Quantum bond vibrations in a C₂₅H₁₅ skeleton with six six-membered rings

In a Su–Schrieffer–Heeger model without Coulomb terms, 25 π electrons in all, each of spin ½, move on 25 carbon atoms, bonded along 1–2–3–4–5–6–7–8–9–10–1, 3–8, 5–14–13–12–11–6, 11–21–20–19–18–12, 13–15–16–17–18, 16–25–24–23–22–17. The one-electron matrix h has −t on each of the 30 bonds, and each t is the coordinate of its own untruncated oscillator, with the potential (t − 1)²/κ and the quantum ω. In units of an unstrained bond's hopping, κ = 0.4 and ω = 0.2. Enclose the ground energy E, counted from the free oscillators' zero-point energy.

Bounds are rounded outwards (lower ones down, upper ones up), and both terms of a bond's energy are rounded so as to lower it. The tables' gaps come from the printed numbers.

At t = 1, det(x + h) = x(x − 1)²(x + 1)²(x²⁰ − 28x¹⁸ + 333x¹⁶ − 2206x¹⁴ + 8970x¹² − 23241x¹⁰ + 38504x⁸ − 39725x⁶ + 23902x⁴ − 7325x² + 841). The occupied Hückel levels are −2.581, −2.330, −2.055, −1.805, −1.622, −1.390, −1.286, −1.191, −1.000, −1.000, −0.729, −0.517, 0, the last singly, which before rounding give −35.009. A Lewis structure that doubles 1–10, 3–4, 5–14, 6–7, 8–9, 11–21, 12–18, 13–15, 16–25, 17–22, 19–20, 23–24, at t = 1.4, gives E ≤ −12·2.4 = −28.8.

At any geometry the electrons' energy is at least −tr|X|, with X = h − μ, and tr|X| ≤ tr(A + XA⁻¹X)/2 for every matrix A > 0. That is quadratic in the t's, so H lies above a set of softened harmonic oscillators. For μ = 0 and a diagonal A, each atom adds −A/2. A bond gains −ct², with c the mean of 1/A on its two atoms, and its ground energy is −c/(1 − κc) + (ω/2)(√(1 − κc) − 1).
A = 2, as in McClelland's bound, gives E ≥ −25·1 − 30(0.625 + 0.0106) = −44.068. Better, take A = 1.8 on the 15 atoms with two bonds and 2.2 on the ten atoms with three bonds:
eight bonds of type 2–2: c = 5/9, 1 − κc = 7/9, energy −0.7143 − 0.0119
14 bonds of type 2–3: c = 50/99, 1 − κc = 79/99, energy −0.633 − 0.0107
eight bonds of type 3–3: c = 5/11, 1 − κc = 9/11, energy −0.5556 − 0.0096
So E ≥ −(15·1.8 + 10·2.2)/2 − 8·0.7262 − 14·0.6437 − 8·0.5652 = −43.843.

From above, relaxing the bonds to t = 1 + κp, with p the bond order, moves the levels to −3.15, −2.86, −2.54, −2.25, −2.01, −1.72, −1.60, −1.48, −1.25, −1.21, −0.93, −0.68, 0, at an elastic cost of 4.169. From the unrounded levels, that determinant gives E ≤ −39.171, and mixing in states with one phonon and one electron–hole pair gives E ≤ −39.294 (70 ms). The tables give upper minus lower bound relative to the upper bound's gain over Hückel, here 4.285. The choice A = |X|, with μ at the Fermi level, makes the inequality exact at one geometry, but here μ lies on the half-filled level, so |X| is singular. The first two rows are worked above, and the last bound is a separate certificate with a full matrix A.
A | E ≥ | gap
a number | −44.068 | 111%
by number of bonds | −43.843 | 106%
optimized (10 ms) | −39.811 | 12%

The optimized A leaves frequencies of 0.63 to 0.91 times ω. Against the determinant it loses 0.640, 20% of that in the potential's minimum and 80% in zero-point energy, while the phonon admixture gains 0.123. Uncertified:
bonds | relaxed t | mean t in the lower bound
1–2 | 1.30 | 1.29
1–10, 13–14 | 1.23 | 1.23
2–3, 16–17 | 1.21 | 1.21
3–4, 4–5, 17–22, 18–19, 23–24 | 1.24 | 1.24
3–8 | 1.20 | 1.20
5–6 | 1.19 | 1.19
5–14, 7–8, 8–9, 15–16, 16–25 | 1.22 | 1.22
6–7, 19–20 | 1.27 | 1.27
6–11 | 1.16 | 1.17
9–10, 24–25 | 1.29 | 1.29
11–12, 12–18 | 1.23 | 1.22
11–21 | 1.25 | 1.24
12–13 | 1.18 | 1.18
13–15 | 1.24 | 1.23
17–18 | 1.17 | 1.17
20–21 | 1.26 | 1.26
22–23 | 1.28 | 1.28

one change | range of relaxed t | E ≥, optimized A | E ≤ | gap
ω = 0.03 | as above | −39.335 | −39.192 | 3.4%
ω = 0.3 | as above | −40.061 | −39.346 | 16%
ω = 0.5 | as above | −40.535 | −39.437 | 25%
ω = 1 | as above | −41.638 | −39.614 | 44%
κ = 0.1 | 1.04 to 1.07 | −36.270 | −36.084 | 17%
κ = 0.2 | 1.08 to 1.15 | −37.464 | −37.157 | 14%
κ = 0.3 | 1.12 to 1.22 | −38.643 | −38.226 | 13%
κ = 1.2 | 1.44 to 1.94 | −48.988 | −47.798 | 9.3%
κ = 1.5 | 1.53 to 2.21 | −52.397 | −50.983 | 8.9%